Particular solutions in a notched quadrilateral

The vertices are A(0, 0), B(2, 2), C(5, 4) and D(1, 5), anticlockwise. Enclose the lowest eigenvalues of the continuum −∇² with hard walls.

Bounds are rounded outwards (lower ones down, upper ones up), and the relative error ε is rounded up.

In polar coordinates about a corner, with θ = 0 on the next side and continuous across the polygon, write [ν] = J_ν(1.65r) sin νθ. If ν is a multiple of 180°/angle, this vanishes on both adjacent sides. The sum u of the terms below solves −∇²u = 1.65²u exactly, and is fitted to be small on the walls. Every fit starts from an accurate finite-element estimate of the level.

corner | angle | terms | r, θ at (2, 3.4) | value there
A | 33.69° | −0.04[5.343] | 3.945, 14.5° | −0.014
B | 191.31° | 1.04[0.941] + 0.92[1.882] + 0.39[2.823] − 0.54[3.764] − 0.1[4.704] + 1.22[5.645] | 1.400, 56.3° | 0.884
C | 47.73° | −0.17[3.772] | 3.059, 25.3° | −0.069
D | 87.27° | 0.42[2.062] + 0.02[4.125] + 0.21[6.187] | 1.887, 43.3° | 0.200

side | u at its midpoint, corner by corner | proved bound on its size along the side
AB | −0.0076 + 0.0099 = 0.0023 | 0.0075
BC | 0.0051 − 0.0014 = 0.0037 | 0.0056
CD | −0.0021 − 0.0097 = −0.0118 | 0.018
DA | −0.0265 + 0.0188 = −0.0077 | 0.015

On the disc of radius 1.15 about (2, 3.4), the angular mean of u is 1.001 J₀(1.65r), whose square integrates to 1.001²π×1.15²(J₀² + J₁²), with J₀ = 0.283 and J₁ = 0.581 at the rim. So ‖u‖ ≥ 1.31. Then ε = (wall maximum)√area/‖u‖ ≤ 0.018√9.5/1.31 ≤ 0.043, and Moler–Payne puts a level between 1.65²/(1 ± ε), in [2.61, 2.85]. It is λ₁, since finite elements prove λ₂ ≥ 5.36. Longer sums, with the wavenumber refitted, give:

terms | relative error ε | lower | upper | time
16 | 0.0088 | 2.700 | 2.749 | 0.2 s
24 | 0.00036 | 2.7245 | 2.7265 | 0.2 s
32 | 7.8×10⁻⁵ | 2.72528 | 2.72572 | 0.3 s
40 | 2.0×10⁻⁵ | 2.72544 | 2.72556 | 0.3 s
48 | 5.0×10⁻⁶ | 2.725484 | 2.725512 | 0.4 s

With one corner left out and all 32 terms placed at the others, ε is 0.020 without B (ν = 0.941), 0.00029 without A (ν = 5.343), 0.00029 without C (ν = 3.772) and 0.00016 without D (ν = 2.062).

Higher levels are enclosed in the same way, and numbered by finite-element bounds on their neighbours.

level | the one before ≤ | the next ≥ | ε, 48 terms | enclosure
2 | 2.73 | 6.90 | 4.7×10⁻⁵ | 5.41386 to 5.41438
3 | 5.42 | 8.91 | 3.6×10⁻⁵ | 6.98267 to 6.98319
4 | 6.99 | 10.4 | 8.5×10⁻⁵ | 9.0322 to 9.0338